6 particles with the Coulomb repulsion 1/r in a periodic 2D cell

6 identical classical particles lie in a periodic cell of area 6, which is a √3 : 2 rectangle. They and their images interact by v(r) = 1/r, in a uniform neutralizing background. Enclose e₀, the least value of the energy per particle e.

Bounds, including those on the frustration, are rounded outwards (lower ones down, upper ones up). Gaps come from the printed bounds.

The edges are 2.28, 2.632, and the wave exp(2πik·x) with indices (n₁ n₂) has k² = q/20.785, where q = 4n₁² + 3n₂². Take Ewald's split v = s + w with s = erfc(√π r)/r, and let a hat denote the Fourier transform. Then e = b + ½ Σ s(r) + ½ Σ m ŵ(k). The first sum is over a particle's partners and images, averaged over particles, and the second over k ≠ 0, with m = |Σ exp(2πik·x)|²/36. The constant is b = [−ŝ(0) − w(0)]/2 = −2. Both sums are nonnegative, and a particle's own images give 4.86×10⁻⁹, so e₀ ≥ −2.0000.

A Bravais lattice fits if its reciprocal basis has integer indices with determinant ±6. The best found are:
basis | q | first three r (partners) | ½ Σ s | ½ Σ m ŵ | e, at most
(2 1) (0 3) | 19, 27 | 0.956 (2), 1.14 (2), 1.161 (2) | 0.0242 | 0.0242 | −1.9516
(2 0) (1 3) | 16, 31 | 0.877 (2), 1.221 (4), 1.741 (4) | 0.0354 | 0.0354 | −1.9292
(1 2) (2 −2) | 16, 28 | 0.877 (2), 1.161 (2), 1.316 (2) | 0.0357 | 0.0357 | −1.9286
(2 0) (0 3) | 16, 27 | 0.877 (2), 1.14 (2), 1.438 (4) | 0.03594 | 0.03594 | −1.9281
None of 304 numerical descents beats the first.

Following Delsarte and Yudin, move a function g(x) = Σ g_k cos(2πk·x)/6 from the first sum to the second. Both stay nonnegative if g lies below s summed over images and g_k ≥ −ŵ(k), and the bound rises by [g₀ − g(0)]/2. Linear programs find g, and Taylor bounds on boxes prove the inequality. Gaps are relative to the 0.0484 between b and the upper bound. Unused waves have g_k = 0, so their ½ Σ m ŵ is dropped, which is listed for the best trial on the same scale. The relaxed (dual) optimum can give an unused wave an impossible m ≤ −0.002, and the first with k² < 5.5 is named.
q up to | waves | lower bound | gap | dropped | violated | seconds
4 | 4 | −1.9946 | 89% | 50% | m(1 1) = −0.33 | 0.1
12 | 10 | −1.9797 | 58% | 50% | m(2 0) = −0.33 | 0.3
19 | 20 | −1.9625 | 23% | 14% | m(3 1) = −0.13 | 0.2
43 | 40 | −1.9539 | 4.8% | under 0.1% | m(3 2) = −0.18 | 0.2
67 | 64 | −1.9534 | 3.7% | under 0.1% | m(0 5) = −0.011 | 0.3
103 | 92 | −1.9533 | 3.5% | under 0.1% | – | 0.2
So −1.9533 ≤ e₀ ≤ −1.9516.

Some waves of the best certificate, with m averaged over those related by symmetry (uncertified; 0 means zero within the solvers' tolerance):
indices | number | q | k | ŵ | ŵ + g_k | m, relaxed | m, trial
(0 1) | 2 | 3 | 0.380 | 0.897 | 0.870 | 0 | 0
(1 0) | 2 | 4 | 0.439 | 0.619 | 0.591 | 0 | 0
(1 1) | 4 | 7 | 0.580 | 0.251 | 0.210 | 0 | 0
(0 2) | 2 | 12 | 0.760 | 0.0748 | 0.0262 | 0 | 0
(1 2) | 4 | 16 | 0.877 | 0.0318 | 0 | 0.015 | 0
(2 0) | 2 | 16 | 0.877 | 0.0318 | 0 | 0.016 | 0
(2 1) | 4 | 19 | 0.956 | 0.0173 | 0 | 0.43 | 0.50
(0 3) | 2 | 27 | 1.140 | 0.00375 | 0 | 0.96 | 1
(2 2) | 4 | 28 | 1.161 | 0.00312 | 0 | 0.60 | 0.50
(1 3) | 4 | 31 | 1.221 | 0.00180 | 0.0014 | 0 | 0
(3 0) | 2 | 36 | 1.316 | 0.000738 | 0 | 0.0062 | 0
Over all waves, and from unrounded values, the trial's ½ Σ (ŵ + g_k) m is under 1% of the gap, and its pairs' s − g is the rest.

The infinite triangular crystal has e = −1.96052. This cell provably frustrates it, by between 0.0072 and 0.0090 per particle.